A one-dimensional mixture of four Bose gases and one Fermi gas with contact repulsion

Spinless particles fill an infinite line, with ħ = 1, total density 1 and pair potentials λc δ(x − x′). We bound the ground-state energy per particle, E, at λ = 0.05, 0.2, 0.5 and 10.

Species | Density | Mass | c with A | c with B | c with C | c with D | c with E
A (boson) | 0.2 | 1 | 2 | 1 | 1 | 1 | 1
B (boson) | 0.2 | 4 | 1 | 2 | 2 | 2 | 0
C (boson) | 0.1 | 0.5 | 1 | 2 | 4 | 1 | 0
D (boson) | 0.4 | 5 | 1 | 2 | 1 | 8 | 2
E (fermion) | 0.1 | 4 | 1 | 0 | 0 | 2 | –

Bounds on E and e(γ) are rounded outwards (lower ones down, upper ones up). Gaps come from the printed numbers.

A Lieb–Liniger gas of density n, inverse mass μ and coupling g has the energy density μn³e(γ)/2, with γ = g/(μn). Here e rises from γ at weak coupling to π²/3, and is enclosed from its integral equation, at the unrounded γ. The lowest state of any symmetry is bosonic, so this is a lower bound for any set of species that share μ and g. Split H into such pieces, where the μ's of those that hold a species add to at most its 1/mass, and the g's of those that hold a pair to at most its λc. The pieces' energies add to a lower bound. Like fermions never meet, so their coupling counts as ∞.

λ | Piece | n | μ | g | γ | e(γ) ≥ | Energy
0.05 | ABCD | 0.9 | 0.062 | 0.05 | 0.896 | 0.5871 | 0.01327
0.05 | AE | 0.3 | 0.2 | 0.05 | 0.833 | 0.5547 | 0.00150
0.05 | BD | 0.6 | 0.033 | 0.05 | 2.53 | 1.219 | 0.00434
0.05 | DE | 0.5 | 0.0495 | 0.1 | 4.04 | 1.592 | 0.00493
0.05 | C | 0.1 | 1.938 | 0.15 | 0.774 | 0.5232 | 0.00051
0.05 | D | 0.4 | 0.0555 | 0.2 | 9.01 | 2.235 | 0.00397
0.05 | E | 0.1 | 0.0005 | ∞ | ∞ | 3.289 | 8×10⁻⁷
So E ≥ 0.0285. Unused coupling: BC 0.05.
0.2 | ABCD | 0.9 | 0.098 | 0.18 | 2.04 | 1.064 | 0.03801
0.2 | ABC | 0.5 | 0.099 | 0.02 | 0.404 | 0.3055 | 0.00189
0.2 | ADE | 0.7 | 0.0074 | 0.02 | 3.86 | 1.555 | 0.00197
0.2 | BCD | 0.7 | 0.0074 | 0.02 | 3.86 | 1.555 | 0.00197
0.2 | AE | 0.3 | 0.2 | 0.144 | 2.40 | 1.181 | 0.00319
0.2 | BD | 0.6 | 0.0453 | 0.179 | 6.59 | 1.993 | 0.00975
0.2 | DE | 0.5 | 0.0417 | 0.379 | 18.2 | 2.676 | 0.00697
0.2 | A | 0.2 | 0.5956 | 0.036 | 0.302 | 0.2375 | 0.00057
0.2 | B | 0.2 | 0.0003 | 0.001 | 16.7 | 2.630 | 3×10⁻⁶
0.2 | C | 0.1 | 1.7956 | 0.58 | 3.23 | 1.410 | 0.00127
0.2 | D | 0.4 | 0.0002 | 0.822 | 10300 | 3.288 | 0.00002
0.2 | E | 0.1 | 0.0009 | ∞ | ∞ | 3.289 | 1×10⁻⁶
So E ≥ 0.0656. Unused coupling: AE 0.036, BC 0.18, BD 0.021, DE 0.001.
0.5 | ABCD | 0.9 | 0.16 | 0.5 | 3.47 | 1.468 | 0.0856
0.5 | AE | 0.3 | 0.25 | 0.33 | 4.40 | 1.663 | 0.0056
0.5 | BC | 0.3 | 0.05 | 0.098 | 6.53 | 1.987 | 0.0013
0.5 | BD | 0.6 | 0.037 | 0.402 | 18.1 | 2.674 | 0.0107
0.5 | A | 0.2 | 0.59 | 0.17 | 1.44 | 0.8378 | 0.0020
0.5 | C | 0.1 | 1.79 | 1.402 | 7.83 | 2.130 | 0.0019
0.5 | D | 0.4 | 0.003 | 3.098 | 2580 | 3.284 | 0.0003
So E ≥ 0.107. Unused coupling: AE 0.17, BC 0.402, BD 0.098, DE 1.
10 | ABCD | 0.9 | 0.2 | 7.6 | 42.2 | 2.999 | 0.2186
10 | ABC | 0.5 | 0.05 | 0.56 | 22.4 | 2.776 | 0.0087
10 | AC | 0.3 | 0.5 | 1.81 | 12.1 | 2.438 | 0.0165
10 | AE | 0.3 | 0.25 | 10 | 133 | 3.193 | 0.0108
10 | C | 0.1 | 1.25 | 30.03 | 240 | 3.235 | 0.0020
So E ≥ 0.256. Unused coupling: AA 0.03, AB 1.84, AC 0.03, AD 2.4, BB 11.84, BC 11.84, BD 12.4, CD 2.4, DD 72.4, DE 20.

From above, a group of species shares one Lieb–Liniger wavefunction, with μ averaged over its particles and g over its pairs. Groups that overlap are independent, and add the mean field λc n n′ for each two of their species. Separate domains divide the line; n is then the density inside one, and its energy is weighted by its share.

λ | Group | Domain (share) | n | μ | g | γ | e(γ) ≤ | Energy
0.05 | A | 1 (1) | 0.2 | 1 | 0.1 | 0.500 | 0.3660 | 0.00146
0.05 | B | 1 (1) | 0.2 | 0.25 | 0.1 | 2.00 | 1.051 | 0.00105
0.05 | C | 1 (1) | 0.1 | 2 | 0.2 | 1.00 | 0.6393 | 0.00064
0.05 | D | 1 (1) | 0.4 | 0.2 | 0.4 | 5.00 | 1.769 | 0.01132
0.05 | E | 1 (1) | 0.1 | 0.25 | ∞ | ∞ | 3.290 | 0.00041
Mean field adds 0.02400, so E ≤ 0.0389.
0.2 | A | 1 (0.75) | 4/15 | 1 | 0.4 | 1.50 | 0.8624 | 0.00613
0.2 | C | 1 (0.75) | 2/15 | 2 | 0.8 | 3.00 | 1.353 | 0.00241
0.2 | D | 1 (0.75) | 8/15 | 0.2 | 1.6 | 15.0 | 2.572 | 0.02926
0.2 | B | 2 (0.25) | 0.8 | 0.25 | 0.4 | 2.00 | 1.051 | 0.01682
0.2 | E | 2 (0.25) | 0.4 | 0.25 | ∞ | ∞ | 3.290 | 0.00658
Mean field adds 0.03733, so E ≤ 0.0986.
0.5 | A | 1 (0.75) | 4/15 | 1 | 1 | 3.75 | 1.532 | 0.0109
0.5 | C | 1 (0.75) | 2/15 | 2 | 2 | 7.50 | 2.097 | 0.0037
0.5 | D | 1 (0.75) | 8/15 | 0.2 | 4 | 37.5 | 2.967 | 0.0338
0.5 | B | 2 (0.25) | 0.8 | 0.25 | 1 | 5.00 | 1.769 | 0.0283
0.5 | E | 2 (0.25) | 0.4 | 0.25 | ∞ | ∞ | 3.290 | 0.0066
Mean field adds 0.0933, so E ≤ 0.177.
10 | AC | 1 (0.46) | 15/23 | 4/3 | 160/9 | 20.4 | 2.735 | 0.2327
10 | B | 2 (0.19) | 20/19 | 0.25 | 20 | 76.0 | 3.124 | 0.0865
10 | E | 2 (0.19) | 10/19 | 0.25 | ∞ | ∞ | 3.290 | 0.0114
10 | D | 3 (0.35) | 8/7 | 0.2 | 80 | 350 | 3.253 | 0.1700
So E ≤ 0.501.

Method | λ = 0.05 | λ = 0.2 | λ = 0.5 | λ = 10
E ≥, pieces of one species (0.1 s per λ) | 0.0148 | 0.0257 | 0.031 | 0.040
E ≥, pieces of up to two species (0.2 s) | 0.0248 | 0.0491 | 0.069 | 0.115
E ≥, pieces of up to three species (0.2 s) | 0.0280 | 0.0636 | 0.099 | 0.199
E ≥, pieces of up to four species (0.3 s) | 0.0285 | 0.0656 | 0.107 | 0.256
E ≥, pieces of up to five species (0.3 s) | 0.0285 | 0.0656 | 0.107 | 0.256
E ≤, all independent | 0.0389 | 0.1218 | 0.272 | 4.841
E ≤, one group | 0.9130 | 0.9130 | 0.913 | 0.913
E ≤, all apart | 0.0820 | 0.1931 | 0.307 | 0.644
E ≤, best grouping | 0.0389 | 0.0986 | 0.177 | 0.501
best gap/upper bound | 27% | 33% | 40% | 49%